A metal ion with 4 nuclei, in a field

An electron spin 1/2 has H = 40 Sᶻ + Σ A S·I (model values, MHz) with 1 × ⁵⁹Co (I = 7/2, A = 10), 1 × ¹⁹F (I = 1/2, A = 6) and 2 × ¹⁹F (I = 1/2, A = 1). Bound the lowest energy E at M = Sᶻ + Σ Iᶻ = −7/2, 1/2 and 3/2.

Bounds are rounded outwards (lower ones down, upper ones up), and the pieces' minima and the coefficients in Hψ/ψ are rounded down. Gains and percentages come from the printed bounds.

A star of bonds has no sign problem, so by Perron–Frobenius each group's total spin K is maximal in the lowest state, K = (7/2, 1/2, 1). Give each a piece A S·K + βSᶻ − μm, with m = Sᶻ + Kᶻ. These sum to H − μM if Σβ = 40 + 2μ, and then E ≥ μM + the sum of their minima. Their lower Breit–Rabi levels are −A/4 − μm − ½√(A²(K+½)² + 2Aβm + β²), or AK/2 ± β/2 − μm in the stretched states m = ±(K+½). With μ = 0, β = (25, 13, 2) gives E ≥ −33.017 − 8.659 − 1.687 = −43.363 at every M.

Barta's bound is E ≥ min Hψ/ψ for any ψ > 0, with the off-diagonal elements made negative. View a group as 2K qubits with n up, and take ψ = Π zⁿ. To the diagonal energy, flip-flops add −Σ|A|z(2K − n)/2 with the electron up, and −Σ|A|n/(2z) with it down.

M = −7/2. The basis state Sᶻ = −1/2, Kᶻ = (−3/2, −1/2, −1) gives E ≤ −(40 − 10×3/2 − 6×1/2 − 1×1)/2 = −10.5. With μ = −5.1 the minima are:
  A = 10, β = 32, at m = −3: −2.5 − 15.3 − ½√(40² − 1920 + 32²) ≥ −31.067
  A = 6, β = 1.8, at m = 0: −1.5 − ½√(6² + 1.8²) ≥ −4.633
  A = 1, β = −4, at m = −1/2: −0.25 − 2.55 − ½√(1.5² + 4 + 4²) ≥ −5.159
So E ≥ −31.067 − 4.633 − 5.159 + 17.85 = −23.009. With z = (0.7, 0.33, 0.043), Hψ/ψ is at least:
  electron up, Σn = 1: −25.033 + 8.5n₁ + 3.99n₂ + 0.521n₃, least at (0, 0, 1): −24.512
  electron down, Σn = 2: −0.5 − 12.143n₁ − 12.091n₂ − 12.128n₃, least at (2, 0, 0): −24.786
So E ≥ −24.786 by Barta. Diagonalizing 8 states certifies [−22.0024, −22.0023], with ⟨Kᶻ⟩ ≈ (−1.88, −0.43, −1.00).

M = 1/2. The basis state Sᶻ = −1/2, Kᶻ = (5/2, −1/2, −1) gives E ≤ −(40 + 10×5/2 − 6×1/2 − 1×1)/2 = −30.5. With μ = −2.6 the minima are:
  A = 10, β = 30, at m = 1: −2.5 + 2.6 − ½√(40² + 600 + 30²) ≥ −27.739
  A = 6, β = 6, at m = 0: −1.5 − ½√(6² + 6²) ≥ −5.743
  A = 1, β = −1.2, at m = −3/2 (stretched): 0.5 + 0.6 − 3.9 ≥ −2.800
So E ≥ −27.739 − 5.743 − 2.800 − 1.3 = −37.582. With z = (2.3, 1, 1), Hψ/ψ is at least:
  electron up, Σn = 5: −84 + 16.5n₁ + 6n₂ + n₃, least at (2, 1, 2): −43
  electron down, Σn = 6: −0.5 − 7.174n₁ − 6n₂ − n₃, least at (6, 0, 0): −43.544
So E ≥ −43.544 by Barta. Diagonalizing 12 states certifies [−36.0482, −36.0481], with ⟨Kᶻ⟩ ≈ (2.02, −0.12, −0.99).

M = 3/2. The basis state Sᶻ = −1/2, Kᶻ = (7/2, −1/2, −1) gives E ≤ −(40 + 10×7/2 − 6×1/2 − 1×1)/2 = −35.5. With μ = −2.3 the minima are:
  A = 10, β = 28.4, at m = 2: −2.5 + 4.6 − ½√(40² + 1136 + 28.4²) ≥ −27.660
  A = 6, β = 8, at m = 0: −1.5 − ½√(6² + 8²) ≥ −6.500
  A = 1, β = −1, at m = −3/2 (stretched): 0.5 + 0.5 − 3.45 ≥ −2.450
So E ≥ −27.660 − 6.500 − 2.450 − 3.45 = −40.06. With z = (3.3, 1, 1), Hψ/ψ is at least:
  electron up, Σn = 6: −119 + 21.5n₁ + 6n₂ + n₃, least at (3, 1, 2): −46.5
  electron down, Σn = 7: −0.5 − 6.516n₁ − 6n₂ − n₃, least at (7, 0, 0): −46.112
So E ≥ −46.5 by Barta. Diagonalizing 12 states certifies [−38.6516, −38.6515], with ⟨Kᶻ⟩ ≈ (2.90, 0.03, −0.99).

Each bound's distance from the upper end of E's enclosure, relative to that end's gain below the basis state. The last two bounds optimize a log ψ that is quadratic in the n's:
M | gain | pieces | Barta | quadratic, lower | quadratic, upper
−7/2 | 11.5023 | 8.8% | 24% | −22.0024 (<0.01%) | −22.0023 (<0.01%)
1/2 | 5.5481 | 28% | 135% | −36.0501 (0.036%) | −36.0480 (<0.01%)
3/2 | 3.1515 | 45% | 249% | −38.680 (0.90%) | −38.6512 (<0.01%)